A particle in a convex hexagon

The vertices are A(0, 0), B(2, 0), C(4, 2), D(2, 4), E(1, 3) and F(0, 1). Bound the lowest eigenvalue λ of the continuum −∇² with hard walls.

Bounds are rounded outwards (lower ones down, upper ones up), and mean energies are rounded up. Gaps and errors come from the printed bounds.

Each side has a linear function d that vanishes on it, and a point's distance from it is d/|∇d|.

side | function | length | value at (2, 2) | length/distance
AB | d₁ = y | 2 | 2 | 1
BC | d₂ = y + 2 − x | 2√2 | 2 | 2
CD | d₃ = 6 − x − y | 2√2 | 2 | 2
DE | d₄ = x + 2 − y | √2 | 2 | 1
EF | d₅ = 2x + 1 − y | √5 | 3 | 5/3
FA | d₆ = x | 1 | 2 | 1/2

The area is S = 9.5, the perimeter P = 12.30714, and the last column adds up to Q = 8.1667. As 3d₂ + d₃ + 2d₅ = 14, the inradius is R ≤ 14/(3√2 + √2 + 2√5) ≤ 1.383. With j = 2.4048255… the first zero of J₀, the classical inequalities for convex regions give:

name | inequality | bound
Hersch | λ ≥ (π/2R)² | 1.290
Makai | λ ≥ (πP/4S)² | 1.035
Faber–Krahn | λ ≥ πj²/S | 1.912
Pólya–Szegő | λ ≤ j²Q/2S | 2.486
Pólya | λ ≤ (πP/2S)² | 4.142

Next, |∇ψ|² = (1/2)(∂xψ − ∂yψ)² + (1/2)(∂xψ + ∂yψ)². The longest chords in these directions are 2×(1, −1) (between E and (3, 1)) and 3×(1, 1) (between A and (3, 3)). On a chord t×v, the squared derivative along v costs at least π²/t², so λ ≥ π²(1/8 + 1/18) ≥ 1.782.

Barta's bound is the infimum of −∇²φ/φ for a positive φ. With φ = d₁^0.3 d₂^0.8 d₃ d₄^0.4 d₅^0.6 d₆^0.4 that ratio is

0.21/d₁² + 0.32/d₂² + 0.48/d₄² + 1.2/d₅² + 0.24/d₆² − 0.48/(d₁d₂) + 0.6/(d₁d₃) + 0.24/(d₁d₄) + 0.36/(d₁d₅) + 1.28/(d₂d₄) + 2.88/(d₂d₅) + 0.64/(d₂d₆) + 1.2/(d₃d₅) + 0.8/(d₃d₆) − 1.44/(d₄d₅) − 0.32/(d₄d₆) − 0.96/(d₅d₆).

Exact Bernstein coefficients on 13 triangles show it to be at least 1.46. At (1.8, 1.9), where d = (1.9, 2.1, 2.3, 1.9, 2.7, 1.8), it is 1.469. This bound is below Faber–Krahn's.

Crouzeix–Raviart elements prove λ₂ ≥ 4.41, so Temple's bound is mean − variance/(4.41 − mean). The trial states are d₁d₂d₃d₄d₅d₆ times a polynomial. The mean energy and variance below belong to the polynomial that is best for Temple, and Rayleigh's upper bound has its own.

degree | terms | mean | variance | Temple | Rayleigh | gap/Rayleigh | time
0 | 1 | 2.758 | 3.465 | 0.660 | 2.758 | 76% | 8 ms
1 | 3 | 2.4506 | 2.186 | 1.334 | 2.371 | 44% | 9 ms
2 | 6 | 2.557 | 2.087 | 1.430 | 2.287 | 37% | 10 ms
4 | 15 | 2.524 | 1.799 | 1.570 | 2.212 | 29% | 20 ms
6 | 28 | 2.430 | 1.51 | 1.667 | 2.194 | 24% | 30 ms
8 | 45 | 2.344 | 1.204 | 1.761 | 2.1881 | 20% | 50 ms

Lehmann–Goerisch with 576 quintic finite-element functions gives 2.183967 ≤ λ ≤ 2.183970. Measured from the latter, Temple's error at degree 8 is about 100 times Rayleigh's. At E, with 161.6°, ψ grows as r^1.11, but these polynomials as r².